Thermal magnetization of the spin-½ Ising ferromagnet in a tilted field on the comb at T = 4

The infinite comb has sites A and B in each cell (x). With a bare letter meaning cell 0, the bonds of type 1 are the translates of A–A(1); those of type 2 are the translates of A–B. Each site has Pauli matrices X, Y, Z, and H is the sum of −ZᵢZⱼ over bonds of type 1, −(1/2) ZᵢZⱼ over bonds of type 2 and −2 Xᵢ − Zᵢ over sites. Bound ⟨Z₁⟩, where spin 1 is on A, in any equilibrium state at temperature T = 4 that has all of H's symmetries.

Bounds are rounded outwards (lower ones down, upper ones up), unless marked "about". Gaps come from the printed numbers.

In equilibrium no local operator a can lower the free energy, which gives the energy–entropy balance ⟨a†[H,a]⟩/T ≥ ⟨a†a⟩ ln(⟨a†a⟩/⟨aa†⟩). The right side is convex, and so at least its tangent (1 + t)⟨a†a⟩ − c⟨aa†⟩ whenever c ≥ eᵗ.

Number the nearby sites 2 = A(1), 3 = A(−1), 4 = B, 5 = A(2), 6 = B(1). Then [H, X₁] = −2iY₁Z₂ − 2iY₁Z₃ − iY₁Z₄ − 2iY₁ and [H, Z₁] = 4iY₁, and so on. Symmetry, with complex conjugation, reduces the averages needed below to m₁ = ⟨Z₁⟩, m₂ = ⟨X₁⟩, m₃ = ⟨X₁Z₂⟩, m₄ = ⟨Z₁Z₂⟩, m₅ = ⟨Z₁Z₄⟩, m₆ = ⟨Z₄⟩, m₇ = ⟨X₁Z₄⟩, m₈ = ⟨Z₁Z₂Z₃⟩, m₉ = ⟨Z₁Z₂Z₄⟩, m₁₀ = ⟨Z₂Z₃⟩ and m₁₁ = ⟨Z₂Z₄⟩. Each inequality is scaled to whole numbers.

For a lower bound:
a = 1 − X₂ − iY₂ + Z₂ has ⟨a†a⟩ = 4 − 4m₂, ⟨aa†⟩ = 4 + 4m₁ and ⟨a†[H,a]⟩ = −12 − 4m₁ + 12m₂ + 8m₃ + 8m₄ + 2m₅ − 2m₆ + 2m₇, and with t = −1/4, c = 11/14 gives −40 + 30m₁ + 84m₂ + 28m₃ + 28m₄ + 7m₅ − 7m₆ + 7m₇ ≥ 0.
a = X₂ + iY₂ − Z₂ + iZ₁Y₂ has ⟨a†a⟩ = 4 − 2m₂ − 2m₃ − 2m₄, ⟨aa†⟩ = 4 + 4m₁ + 2m₂ + 2m₃ + 2m₄ and ⟨a†[H,a]⟩ = −16 − 6m₁ + 18m₂ + 12m₃ + 16m₄ + 3m₅ − 2m₆ + m₇ + 4m₈ + 2m₉ − 4m₁₀ − 2m₁₁, and with t = −1/2, c = 5/8 gives −14 + 4m₁ + 27m₂ + 21m₃ + 25m₄ + 3m₅ − 2m₆ + m₇ + 4m₈ + 2m₉ − 4m₁₀ − 2m₁₁ ≥ 0.
a = X₂ + iY₂ + Z₂ − iZ₁Y₂ has ⟨a†a⟩ = 4 − 4m₁ + 2m₂ − 2m₃ + 2m₄, ⟨aa†⟩ = 4 − 2m₂ + 2m₃ − 2m₄ and ⟨a†[H,a]⟩ = 8 − 14m₁ + 14m₂ − 12m₃ + 8m₄ + 3m₅ − 2m₆ − m₇ − 4m₈ − 2m₉ + 4m₁₀ + 2m₁₁, and with t = 1, c = 11/4 gives 20 + 18m₁ − 24m₂ + 26m₃ − 30m₄ + 3m₅ − 2m₆ − m₇ − 4m₈ − 2m₉ + 4m₁₀ + 2m₁₁ ≥ 0.
The positive operator (1 + Z₄)(1 − Z₁) gives 1 − m₁ − m₅ + m₆ ≥ 0.
Stationarity, ⟨[H, Y₂]⟩ = 0, gives 4m₁ − 2m₂ − 4m₃ − m₇ = 0.
Added with weights 2, 5, 6, 36, 79, these make 6 + 468m₁ + m₂ + m₃ + m₄ + 11m₅ − 66m₇ − 4m₈ − 2m₉ + 4m₁₀ + 2m₁₁ ≥ 0. As no m exceeds 1 in size, m₁ ≥ −49/234, about −0.209.

For an upper bound:
a = X₂ − iY₂ has ⟨a†a⟩ = 2 + 2m₁, ⟨aa†⟩ = 2 − 2m₁ and ⟨a†[H,a]⟩ = 4 + 12m₁ + 4m₂ + 8m₄ + 2m₅ + 2m₆, and with t = 2, c = 15/2 gives 20 − 36m₁ + 2m₂ + 4m₄ + m₅ + m₆ ≥ 0.
a = X₂ − iY₂ − Z₂ has ⟨a†a⟩ = 3 + 2m₁ + 2m₂, ⟨aa†⟩ = 3 − 2m₁ − 2m₂ and ⟨a†[H,a]⟩ = 12 + 16m₁ + 10m₂ + 4m₃ + 8m₄ + 2m₅ + 2m₆ + m₇, and with t = 2, c = 15/2 gives 66 − 68m₁ − 74m₂ + 4m₃ + 8m₄ + 2m₅ + 2m₆ + m₇ ≥ 0.
Added with weights 32, 1, these make 706 − 1220m₁ − 10m₂ + 4m₃ + 136m₄ + 34m₅ + 34m₆ + m₇ ≥ 0. As no m exceeds 1 in size, m₁ ≤ 185/244, about 0.758.

Imposing this for every a on k connected sites, at 12 equally spaced t up to ±1.375, with stationarity and positive density matrices on k + 1 sites, is a semidefinite program. Gaps are relative to a 14-site cluster's uncertified 0.38.
k | shapes of k sites | unknown averages | m₁ ≥ | m₁ ≤ | gap | time
1 | 2 | 13 | −0.196 | 0.650 | 223% | 0.5 s
2 | 2 | 46 | 0.269 | 0.451 | 48% | 0.4 s
3 | 2 | 244 | 0.334 | 0.413 | 21% | 8 s

At k = 3, the range is [−0.382, 0.809] without the balance inequalities, [0.326, 0.809] with only the negative t, [0.197, 0.414] with only the positive t, and [0.331, 0.427] with four t up to ±1.125. Leaving out stationarity gives [0.293, 0.451]. At other temperatures, with the t spaced to suit, it is [0.069, 0.076] at T = 16, [0.152, 0.175] at T = 8, [0.612, 0.725] at T = 2 and [0.767, 0.808] at T = 1.